Second-order perturbation theory made rigorous: a lower bound on the ³P energy of As²⁵⁺

In As²⁵⁺, N = 8 electrons move around a fixed nucleus of charge Z = 33. In atomic units their nonrelativistic Hamiltonian is H = Σ h_i + Σ 1/r_ij, with h = −½∇² − Z/r and the second sum over the 28 pairs. We bound E, the lowest energy with total spin S = 1, orbital angular momentum L = 1 and even parity, in the continuum and not just in a basis set. H conserves those and the z components of S and L, so we fix them all. States and levels of H always mean those of this sector. Working is shown rounded, but the final bounds have been verified in interval arithmetic from the exact integrals. Bounds on E are rounded outwards, and the windows between them come from the printed numbers. Some other working uses unrounded values, so its last digits may not match, and a number printed as zero may only be small.

Shells and pairs
The levels of h are −Z²/2n², which is −544.5 for the K shell (1s) and −136.125 for the L shell (2s and 2p). Call everything orthogonal to them external, or X. There h ≥ −Z²/18 = −60.5. The lowest occupation of the shells is K²L⁶, with a one-electron energy of −(7/4)Z² = −1905.75. Its only ³P term comes from the configuration 1s² 2s² 2p⁴. Call it Φ. Here are the hydrogenic pair states ψ, with the mean number of pairs that Φ has in each. The last column is the squared norm of the part of ψ/r₁₂ in which both electrons are external.
pair | number | ⟨r₁₂⟩ | ⟨1/r₁₂⟩ | both external
1s² ¹S | 1 | 0.06629 | 20.62 | 209
1s2s ¹S | 1 | 0.1870 | 7.650 | 39.6
1s2s ³S | 3 | 0.1897 | 6.202 | 1.08
1s2p ¹P° | 2 | 0.1548 | 8.576 | 20.6
1s2p ³P° | 6 | 0.1631 | 7.449 | 4.77
2s² ¹S | 1 | 0.2565 | 4.963 | 9.20
2s2p ¹P° | 2 | 0.2038 | 6.316 | 14.0
2s2p ³P° | 6 | 0.2699 | 4.383 | 1.73
2p² ¹S | 1/3 | 0.2070 | 7.154 | 35.7
2p² ³P | 4 | 0.2188 | 5.414 | 3.93
2p² ¹D | 5/3 | 0.2141 | 6.110 | 14.0
The pairs 2s² ¹S and 2p² ¹S have the same symmetry. The element between them is 0.05720 for r₁₂.

The upper bound
Summed over the pairs, the repulsion is 20.62 + 7.650 + 3·6.202 + 2·8.576 + 6·7.449 + 4.963 + 2·6.316 + 6·4.383 + (1/3)·7.154 + 4·5.414 + (5/3)·6.110 = 186.8, so the hydrogenic state has the energy −1718.9. With Z − q in place of Z in its orbitals, it has −(7/4)(Z² − q²) + 5.662(Z − q). That is least at q = 1.62, and gives E ≤ −1723.4. Hydrogenic orbitals with the separate charges 32.6 for 1s, 31.1 for 2s and 29.7 for 2p, made orthogonal in order of n, give E ≤ −1726.0.

Floors under the other states
Bazley's inequality says that 1/r₁₂ ≥ Π(Π r₁₂ Π)⁻¹Π for any projector Π on pair states. For each pair we may choose Π according to where the other electrons are, since that commutes with everything that acts on the pair. Take Π to project on the KK, KL or LL pair states, whichever makes the number of K electrons 2. The resulting Hamiltonian conserves the occupation of the shells. With two K electrons, each pair within the K and L shells keeps a repulsion of 1/⟨r₁₂⟩. The exception is 2s² ¹S with 2p² ¹S, whose 2 × 2 matrix has to be inverted. That gives them 4.154 and 5.147, with −1.148 between them. All other pairs keep nothing.

In K²L⁵X, the K and L electrons must have spin 1/2 or 3/2. Of such terms, 1s² 2s² 2p³ ⁴S° keeps the least repulsion, 15.09 + 5.348 + 3·5.270 + (3/2)·6.460 + (9/2)·6.132 + 4.154 + (3/2)·4.906 + (9/2)·3.705 + 3·4.571 = 115.4. In the same way, each other occupation that occurs in the sector has a floor under its energy.
occupation | one-electron energy ≥ | lowest term | repulsion kept | floor
K²L⁵X | −1830.1 | 1s² 2s² 2p³ ⁴S° | 115.4 | −1714.7
K²L⁴X² | −1754.5 | 1s² 2s² 2p² with 1s² 2p⁴ ³P | 85.8 | −1668.7
KL⁶X | −1421.8 | – | 0 | −1421.8
KL⁵X² | −1346.1 | – | 0 | −1346.1
L⁷X | −1013.4 | – | 0 | −1013.4
L⁶X² | −937.8 | – | 0 | −937.8
Of the remaining occupations that symmetry doesn't rule out, K²L³X³ has the lowest floor, −1618.2.
Φ itself keeps a repulsion of 149.9, for an energy of −1755.8. So far, then, E ≥ −1755.9.

Treating Φ exactly
We needn't give up any repulsion in Φ. Let μ = ⟨Φ|H|Φ⟩ = −1718.9, and let R = (H − μ)Φ be the residual. Divide the states orthogonal to Φ into parts, such that H is at least the operator that equals μ + g_c on part c, and let w_c be the squared norm of R in that part. For a state aΦ + Σ χ_c, completing the square in each χ_c gives
⟨H − μ + x⟩ ≥ x|a|² + Σ [2 Re(a⟨χ_c|R⟩) + (x + g_c)|χ_c|²] ≥ [x − Σ w_c/(x + g_c)]|a|².
So E ≥ μ − x whenever every x + g_c is positive and x ≥ Σ w_c/(x + g_c). This is the Feshbach–Schur, or Löwdin, bound. Each gap g_c is a floor less μ.

Since Φ is an eigenstate of Σ h_i, R is just the part of (Σ 1/r_ij)Φ that is orthogonal to Φ. Its weight in K²L⁴X² is 9.20 + 2·14.0 + 6·1.73 + (1/3)·35.7 + 4·3.93 + (5/3)·14.0 = 98.5. Its weight in K²L⁵X can be estimated from the spherical mean Y(r) of the potential that an outer electron feels from the others. The external part of Y times its orbital has a squared norm of ⟨Y²⟩ less the part within K and L, which is 1856 − 1671 = 185 for 2s and 2173 − 1999 = 175 for 2p. That adds up to 1070 over the outer electrons, and with exchange and the other moves it is 904. Its whole squared norm is the variance σ² = 1435, and the lowest gap is g = 4.2. Temple's inequality would give x = σ²/g = 340. Our inequality with a single part needs x(x + 4.2) = 1435, or x = 35.8. But not all of R lies at the lowest floor. With one part for each occupation, x = 29.2:
part | weight w | gap g | w/(x + g)
K²L⁵X | 904 | 4.2 | 27.1
K²L⁴X² | 98.5 | 50.2 | 1.2
KL⁶X | 108 | 297.2 | 0.3
KL⁵X² | 113 | 372.8 | 0.3
L⁷X | 2.77 | 705.5 | 0.0
L⁶X² | 209 | 781.2 | 0.3

Step 1
We can divide a part further by the hydrogenic shell n of its external electrons, counting the continuum as n = ∞. Beyond shell n, each has h ≥ −Z²/2(n + 1)². At each step we try separating the next shell wherever we can, as far as n = 4 for one external electron and n = 3 for two.

Fixing the angular momentum l of a lone external electron fixes the parity of the others and limits their L, which can rule out their lowest term. In each part of K²L⁵X that isn't yet divided by l, we try separating the l with the most weight among those that would raise the floor.

The Hamiltonian H′ behind the floors discards D = H − H′ ≥ 0, whose mean in Φ is Δ = 186.8 − 149.9 = 36.9. With P = |Φ⟩⟨Φ|, our bound amounts to dropping (1 − P)D(1 − P). If we drop (1 − τP)D(1 − τP) instead, R is multiplied by τ, and Φ loses (1 − τ)²Δ. Writing s = Σ w_c/(x + g_c), the condition becomes x ≥ (1 − τ)²Δ + τ²s, which at the best τ is x ≥ sΔ/(s + Δ).

Of the seven divisions that we try, we list the best two.
try | x falls by
separate n = 3 in K²L⁵X | 5.0
separate l = 0 in K²L⁵X | 0.4
use the discarded repulsion | 9.8
So we use the discarded repulsion. Then x = 19.4, with s = 40.7.

Step 2
Of the seven divisions that we try, we list the best three.
try | x falls by
separate n = 3 in K²L⁵X | 2.8
separate l = 0 in K²L⁵X | 0.2
separate n = 3 in K²L⁴X² | 0.1
So we separate n = 3 in K²L⁵X. Then x = 16.6, with:
part | weight w | gap g | w/(x + g)
K²L⁵X with n = 3 for X | 320 | 4.2 | 15.4
K²L⁵X with n ≥ 4 for X | 584 | 30.7 | 12.4

Step 3
The floors don't need any repulsion in Φ. So where Π would put a pair's electron back in the L shell to make K²L⁶, we can instead project on pairs with that electron in shell n = 3. The largest eigenvalue of r₁₂ is under 13.62/Z with a K partner and 16.81/Z with an L partner, so that shell's floor in K²L⁵X rises by 33(2/13.62 + 5/16.81) = 14.7. But Φ then keeps only its KK repulsion, so Δ grows to 171.8.

Of the eight divisions that we try, we list the best three.
try | x falls by
separate l = 0 in K²L⁵X with n = 3 for X | 0.1
separate n = 4 in K²L⁵X | 0.5
separate n = 3 in K²L⁴X² | 0.1
let the n = 3 electron of K²L⁵X feel the repulsion | −3.1
So we separate n = 4 in K²L⁵X. Then x = 16.1, with:
part | weight w | gap g | w/(x + g)
K²L⁵X with n = 4 for X | 88.7 | 30.7 | 1.9
K²L⁵X with n ≥ 5 for X | 495 | 42.9 | 8.4

Step 4
Of the eight divisions that we try, we list the best three.
try | x falls by
separate l = 0 in K²L⁵X with n = 3 for X | 0.1
separate l = 0 in K²L⁵X with n ≥ 5 for X | 0.0
separate n = 3 in K²L⁴X² | 0.1
let the n = 3 electron of K²L⁵X feel the repulsion | −2.4
We keep a try only if it lowers x by at least 0.2, before rounding. Here none does, so we stop.

The proof
Take x = 16.1. The lowest gap of any state is 4.2, so every x + g_c is positive, and Σ w_c/(x + g_c) = 320.20/20.313 + 88.661/46.782 + 495.44/59.033 + 98.472/66.291 + 107.76/313.26 + 112.59/388.88 + 2.7704/721.63 + 208.63/797.26 = 28.44. With Δ = 36.90, that makes sΔ/(s + Δ) = 16.06 ≤ x. So E ≥ μ − 16.1, with μ ≥ −1719.0.

Result
−1735.1 ≤ E ≤ −1726.0. The window of 9.1 is 4.9% of the hydrogenic state's repulsion, where Bazley's inequality alone left 29.9.